A moment bootstrap for the extended Hubbard model on the ladder with decorated rungs at n = 5/9

Spin-½ electrons move on an infinite one-dimensional lattice with sites A, B and C in each cell. Each cell's bonds, with the far end's cell offset in brackets, are of two types:
  α (legs): A–A(1), C–C(1), with t = 1, V = 1
  β (rungs): A–B, B–C, with t = 0.5, V = 0.5
Coordination numbers are 3 for A and C, and 2 for B.

  H = Σ_bonds [−t T_ij + V n_i n_j] + Σ_sites U d_i,

with T_ij = Σ_σ (c†_iσ c_jσ + h.c.), n_i = n_i↑ + n_i↓ and d_i = n_i↑ n_i↓. Here U = 10. There are n = 5/9 electrons per site, or 5/3 per cell, and e is the ground-state energy per site. Which families of operators raise the lower bound on e most?

Bounds on e are rounded outwards (lower ones down, upper ones up). Gaps and percentages come from the rounded bounds.

For any operators O_a, the matrix ⟨O_a† O_b⟩ is positive semidefinite. The expectation values (moments) of a ground state averaged over the symmetries of H obey this. So the least energy of all symmetric moments that do, and that have the given density, is a lower bound, which a sum of squares certifies. Sites are named by position, so B1 is site B of cell 1. The equations of motion
  [c↑(A1), H] = −[c↑(A0) + c↑(A2)] + 10 n↓(A1) c↑(A1) − 0.5 c↑(B1) + [n(A0) + n(A2)] c↑(A1) + 0.5 n(B1) c↑(A1),
  [c↑(B0), H] = −0.5 [c↑(A0) + c↑(C0)] + 10 n↓(B0) c↑(B0) + 0.5 [n(A0) + n(C0)] c↑(B0)
suggest which O to try.

Positive density matrices on single bonds, kept throughout, give e ≥ −0.9061. At that optimum the amplitudes g = ⟨c†_i↑ c_j↑⟩ around site A have Σg² = 2 × 0.253² + 0.238² ≈ 0.185, within Pauli's limit ⟨n↑⟩(1 − ⟨n↑⟩) = 0.254 × 0.746 ≈ 0.189. Operators are taken from windows: those of radius 0 to 3, counted in bonds, around the sites A0 A1 A2 A3 hold 4, 10, 18 and 24 sites. Taking as O every c_i and c†_i in the largest window gives −0.7369. That optimum has Σg² = 2 × 0.204² + 0.186² ≈ 0.118. The site is empty, spin up, spin down or doubly occupied with probabilities 0.500, 0.250, 0.250 and 0, for which Cauchy–Schwarz allows 0.250(√0.500 + √0)² ≈ 0.125. Adding b_iσ = (2n_i,−σ − 1)c_iσ gives −0.6564. With windows of radius 0, 1, 2 and 3 this bound is −0.8323, −0.6846, −0.6623 and −0.6564.

Upper bounds come from trial states. Uncorrelated sites, filled at random so as to minimize just the on-site terms, have energy 25/81. A Hartree–Fock state (local spins up to 0.39, a net spin of 0.28 per site) gives e ≤ −0.3321. Matrix-product states of bond dimension 16, 40 and 100 give e ≤ −0.3529, −0.3714 and −0.3792. A gap is the distance from a lower bound to −0.3792, relative to the energy 25/81 + 0.3792 ≈ 0.6878 gained over the uncorrelated sites.

Each round now tries every remaining family and keeps the best. One-site operators fill the window of radius 2, and the others that of radius 1, which has 9 bonds. Here a pair i, j is a bond; l is two bonds from i; ñ_i = n_i − 1; S is the spin. Adjoints and all spin components are included. The 4-site ρ is the density matrix of the sites A0 A1 B1 A2. A ground state also has ⟨[H, O]⟩ = 0, which is tried for number-conserving O of low degree whose equation needs no new moments. Each entry is the rise of the rounded lower bound, in percent of the distance 0.2772 from −0.6564 to the upper bound, and 0 stands for anything under 0.05.
family | new moments at first | round 1 | round 2 | round 3 | round 4
{n_i, n_i², S_i, c†_i c_j} | 221 | 36.1 | 1.1 | 0.3 | 0
{c_i c_i, c_i c_j} | 72 | 7.5 | 0 | 0 | 0
ñ_i c_j | 170 | 49.8 | 3.1 | kept | kept
S_i c_j | 200 | 32.2 | 2.7 | 3.0 | kept
c†_i c_j c_j | 169 | 0.3 | 0.5 | 0.6 | 0.4
ñ_i ñ_j | 13 | 0 | 0 | 0 | 0
S_i b_j | 200 | 26.1 | 2.1 | 2.4 | 2.5
ñ_i b_j | 170 | 46.0 | 2.4 | 0.9 | 0.8
c_i c_l | 44 | 0 | 0 | 0 | 0
ñ_i c_l | 258 | 0.5 | 1.5 | 1.5 | 0.8
S_i c_l | 312 | 2.5 | 1.6 | 1.5 | 1.9
S_i S_l | 57 | 0 | 0 | 0 | 0
4-site ρ | 491 | 65.3 | kept | kept | kept
⟨[H, O]⟩ = 0 | 0 | no equations | 0 | 0.1 | 0.1
Once 4-site ρ is in, the gain from ñ_i c_l grows from 0.5% to 1.5%. Most of what ñ_i c_j offered in round 1 is also supplied by 4-site ρ. Most of what ñ_i b_j offered in round 1 is also supplied by 4-site ρ.

In the ladder each row adds to those above it. The last columns are some uncertified means at one optimum. Sums and limits use their unrounded values.
added | moments | largest matrix | seconds for this solve alone | lower bound | gap | d_i on A and C | T_ij on α | n_i n_j on α | T_ij on β | S_i·S_j on β | Σg² | its Cauchy–Schwarz limit
bonds only | 22 | 4 | <0.1 | −0.9061 | 77% | 0.003 | 1.014 | 0.010 | 0.953 | −0.115 | 0.185 | 0.143
c_i | 53 | 24 | <0.1 | −0.7369 | 52% | 0.000 | 0.817 | 0.000 | 0.743 | −0.043 | 0.118 | 0.125
b_i | 123 | 48 | 0.1 | −0.6564 | 40% | 0.0004 | 0.743 | 0.001 | 0.672 | −0.098 | 0.097 | 0.132
4-site ρ | 614 | 48 | 1 | −0.4753 | 14% | 0.005 | 0.692 | 0.119 | 0.634 | −0.052 | 0.085 | 0.149
ñ_i c_j | 764 | 66 | 1 | −0.4667 | 13% | 0.005 | 0.678 | 0.128 | 0.647 | −0.054 | 0.084 | 0.148
S_i c_j | 992 | 84 | 3 | −0.4585 | 12% | 0.004 | 0.666 | 0.125 | 0.636 | −0.055 | 0.081 | 0.148
S_i b_j | 1315 | 102 | 4 | −0.4516 | 11% | 0.005 | 0.671 | 0.120 | 0.613 | −0.066 | 0.080 | 0.149

From the bound −0.4516 after round 4, leaving out b_i costs 0.0331; c_i costs 0.0198; ñ_i c_j costs 0.0148; S_i c_j costs 0.0085; 4-site ρ costs 0.0082; S_i b_j costs 0.0069.

The gap 0.0724 of the best bound splits among the terms of H by the difference of their uncertified means:
term | coefficient per site | mean in the bound | in the best trial state | part of the gap
d_i on A and C | 20/3 | 0.0051 | 0.0049 | −0.0013
d_i on B | 10/3 | 0.0016 | 0.0010 | −0.0020
T_ij on α bonds | −2/3 | 0.6712 | 0.6415 | 0.0198
n_i n_j on α bonds | 2/3 | 0.1204 | 0.1323 | 0.0079
T_ij on β bonds | −1/3 | 0.6133 | 0.5056 | 0.0359
n_i n_j on β bonds | 1/3 | 0.2438 | 0.2796 | 0.0119
These approximate parts add up to 0.0722.

Result: −0.4516 ≤ e ≤ −0.3792, a gap of 11%. The best mean-field energy found, −0.3321, is too high by 0.0471 to 0.1195.